From D towards DQG, one inequality at a time: ArN⁺, (8e, 6o)

The bond length is set to 1.80 Å. H is the Coulomb Hamiltonian of 8 electrons in the 6 natural orbitals of a ¹A₂ CASSCF/cc-pVDZ solution, with 8 inner orbitals (6 a₁, 1 b₁, 1 b₂) kept full. This finite model is defined by its integrals in double precision, and its lower bounds say nothing about the continuum.

Orbitals (C2v labels; main atomic weights):
1 (b₁), 2 (b₂): Ar 3pπ
3 (a₁): σ; Ar 3p 58%, N 2p 28%
4 (b₁), 5 (b₂): N 2pπ
6 (a₁): σ*; N 2p 67%, Ar 3p 25%

The determinant Φ with occupations |222200⟩ lies at −580.5912 hartree. E is H's lowest singlet eigenvalue, in millihartree (mEh) from there, and −E will be called the correlation energy. Starting from the D lower bound, how much does each short violated inequality of type Q or G buy?

Energy bounds are rounded outwards (lower ones down, upper ones up). The gaps and percentages that follow come from the printed numbers.

⟨H⟩ is linear in the one- and two-electron density matrices (the moments), so its minimum under conditions that every state obeys is a lower bound, here certified in interval arithmetic. The minimizing moments are called the optimum. With annihilators a, occupations n = a†a and their total N, ⟨B†B⟩ ≥ 0 for any linear combination B of monomials aa (D), a†a† (Q) or a†a (G). The moments are spin-invariant, and obey the sum rules ⟨X(N − 8)⟩ = ⟨XS_z⟩ = 0 for X = 1 or a†a.

Full CI (24 ¹A₂ functions) gives a state Ψ with the leading weights |222110⟩ 0.967, |220112⟩ 0.024, |121211⟩ 0.0034, |211121⟩ 0.0034, |120212⟩ 0.00049, |210122⟩ 0.00049 and occupations 1.995, 1.995, 1.943, 1.004, 1.004, 0.058. By symmetry Φ has no weight in it, so the correlation energy here includes a change of configuration. Another singlet has practically the same energy, so an optimum may resemble a mixture of states more than Ψ. Ψ proves E ≤ −68.191 and is numerically exact, so a lower bound's gap to that is its own slack. D gives E ≥ −3367.5, a gap of 4838% of the correlation energy, and DQG gives E ≥ −68.545 (0.52%, in 0.03 s). Each step below finds a few monomials that expose a violation in the last optimum, imposes the condition on all their combinations (a small block of its matrix), and minimizes again. Progress is given as a share of the way from D to DQG. Moments are uncertified, and those of the D optimum include the occupations 1.947, 1.947, 2.089, 0.053, 0.053, 1.911.

Step 1. The optimum violates G on orbitals 1 [Ar 3pπ], 3 [σ] and 6 [σ*]. Take B₁ = a†₆↑a₁↑ and B₂ = a†₃↑a₁↑.
rounded mean of | Ψ | D
B₁†B₁ = n₁↑(1−n₆↑) = n₁↑ − n₁↑n₆↑ | 0.970 | −0.400
B₂†B₂ = n₁↑(1−n₃↑) = n₁↑ − n₁↑n₃↑ | 0.027 | −0.574
B₁†B₂ = −n₁↑a†₃↑a₆↑ | 0.001 | 1.458
The last column's −0.574 for B₂ is already impossible, and the cross term makes it worse. For B = B₁ − B₂, ⟨B†B⟩ = −0.400 − 0.574 − 2×1.458 = −3.890, against 0.995 in Ψ. Then E ≥ −3367.5, with no visible gain.

Step 2. The optimum violates G on orbitals 2 [Ar 3pπ], 3 [σ] and 6 [σ*]. Take B₁ = a†₆↑a₂↑ and B₂ = a†₃↑a₂↑.
rounded mean of | Ψ | after step 1
B₁†B₁ = n₂↑(1−n₆↑) = n₂↑ − n₂↑n₆↑ | 0.970 | −0.800
B₂†B₂ = n₂↑(1−n₃↑) = n₂↑ − n₂↑n₃↑ | 0.027 | −1.146
B₁†B₂ = −n₂↑a†₃↑a₆↑ | 0.001 | 2.913
The last column's −1.146 for B₂ is already impossible, and the cross term makes it worse. For B = B₁ − B₂, ⟨B†B⟩ = −0.800 − 1.146 − 2×2.913 = −7.772, against 0.995 in Ψ. Then E ≥ −3358.9, up by 8.6, and 0.3% of the way.

Step 3. The optimum violates G on orbitals 2 [Ar 3pπ] and 4 [N 2pπ]. For B = a†₂↑a₄↓, B†B = (1−n₂↑)n₄↓ = n₄↓ − n₂↑n₄↓ has the rounded mean 0.000 in Ψ, but −1.759 in that optimum. Then E ≥ −3350.2, up by 8.7, and 0.5% of the way.

Step 4. The optimum violates G on orbitals 1 [Ar 3pπ] and 5 [N 2pπ]. For B = a†₁↑a₅↓, B†B = (1−n₁↑)n₅↓ = n₅↓ − n₁↑n₅↓ has the rounded mean 0.000 in Ψ, but −3.234 in that optimum. Then E ≥ −3336.4, up by 13.8, and 0.9% of the way.

Step 5. The optimum violates G on orbitals 1, 2 [Ar 3pπ] and 4, 5 [N 2pπ]. Take B₁ = a†₁↑a₅↓ and B₂ = a†₂↑a₄↓.
rounded mean of | Ψ | after step 4
B₁†B₁ = (1−n₁↑)n₅↓ = n₅↓ − n₁↑n₅↓ | 0.000 | 0.000
B₂†B₂ = (1−n₂↑)n₄↓ = n₄↓ − n₂↑n₄↓ | 0.000 | 0.000
B₁†B₂ = a†₅↓a₁↑a†₂↑a₄↓ = −a†₂↑a†₅↓a₄↓a₁↑ | 0.000 | 1.615
In the last column B₁ has a mean square of about zero, which by Cauchy–Schwarz leaves no room for such a cross term. For B = B₁ − B₂, ⟨B†B⟩ = 0.000 + 0.000 − 2×1.615 = −3.230, against 0.000 in Ψ. Then E ≥ −3322.6, up by 13.8, and 1.4% of the way.

Step 6. The optimum violates G on orbitals 1 [Ar 3pπ] and 4 [N 2pπ]. For B = a†₁↑a₄↓, B†B = (1−n₁↑)n₄↓ = n₄↓ − n₁↑n₄↓ has the mean 0.002 in Ψ, but −0.984 in that optimum. Then E ≥ −3310.2, up by 12.4, and 1.7% of the way.

Step 7. The optimum violates G on orbitals 2 [Ar 3pπ] and 5 [N 2pπ]. For B = a†₅↑a₂↓, B†B = n₂↓(1−n₅↑) = n₂↓ − n₂↓n₅↑ has the mean 0.498 in Ψ, but −2.244 in that optimum. Then E ≥ −3031.2, up by 279.0, and 10% of the way.

Step 8. The optimum violates Q on orbital 2 [Ar 3pπ]. For B = a†₂↑a†₂↓, B†B = (1−n₂↑)(1−n₂↓) = 1 − n₂↑ − n₂↓ + n₂↑n₂↓ has the rounded mean 0.000 in Ψ, but −1.068 in that optimum. Then E ≥ −2945.1, up by 86.1, and 13% of the way.

Step 9. The optimum violates G on orbitals 1 [Ar 3pπ], 3 [σ] and 6 [σ*]. Take B₁ = a†₆↑a₁↓ and B₂ = a†₃↑a₁↓.
rounded mean of | Ψ | after step 8
B₁†B₁ = n₁↓(1−n₆↑) = n₁↓ − n₁↓n₆↑ | 0.970 | 0.091
B₂†B₂ = n₁↓(1−n₃↑) = n₁↓ − n₁↓n₃↑ | 0.027 | −0.068
B₁†B₂ = −n₁↓a†₃↑a₆↑ | 0.001 | 0.807
The last column's −0.068 for B₂ is already impossible, and the cross term makes it worse. For B = B₁ − B₂, ⟨B†B⟩ = 0.091 − 0.068 − 2×0.807 = −1.591, against 0.995 in Ψ. Then E ≥ −2869.9, up by 75.2, and 15% of the way.

Step 10. The optimum violates G on orbitals 2 [Ar 3pπ] and 5 [N 2pπ]. Take B₁ = a†₂↑a₂↓ and B₂ = a†₅↑a₂↓.
rounded mean of | Ψ | after step 9
B₁†B₁ = (1−n₂↑)n₂↓ = n₂↓ − n₂↑n₂↓ | 0.002 | 0.034
B₂†B₂ = n₂↓(1−n₅↑) = n₂↓ − n₂↓n₅↑ | 0.498 | 0.000
B₁†B₂ = −n₂↓a†₅↑a₂↑ | 0.000 | 0.948
In the last column B₂ has a mean square of about zero, which by Cauchy–Schwarz leaves no room for such a cross term. For B = B₁ − B₂, ⟨B†B⟩ = 0.034 + 0.000 − 2×0.948 = −1.862, against 0.500 in Ψ. Then E ≥ −2804.9, up by 65.0, and 17% of the way.

Some later steps, taken in the same way:
step | type | the block's lowest eigenvalue | E ≥ | of the way | gap over −E
15 | G | −0.75 | −2540.4 | 25% | 3625%
20 | G | −0.43 | −2464.7 | 27% | 3514%
30 | Q | −0.40 | −2026.4 | 41% | 2872%
40 | Q | −0.44 | −1316.3 | 62% | 1830%

At step 10, withdrawing the block of step 1, 2, 3, 4, 5, 6, 7, 8, 9 or 10 would cost 9.1, under 0.1, under 0.1, under 0.1, 8.5, 500.7, under 0.1, 198.6, 101.6 or 65.0 mEh. After step 40, the whole matrices still have an eigenvalue of −0.61 in Q and −2.8 in G.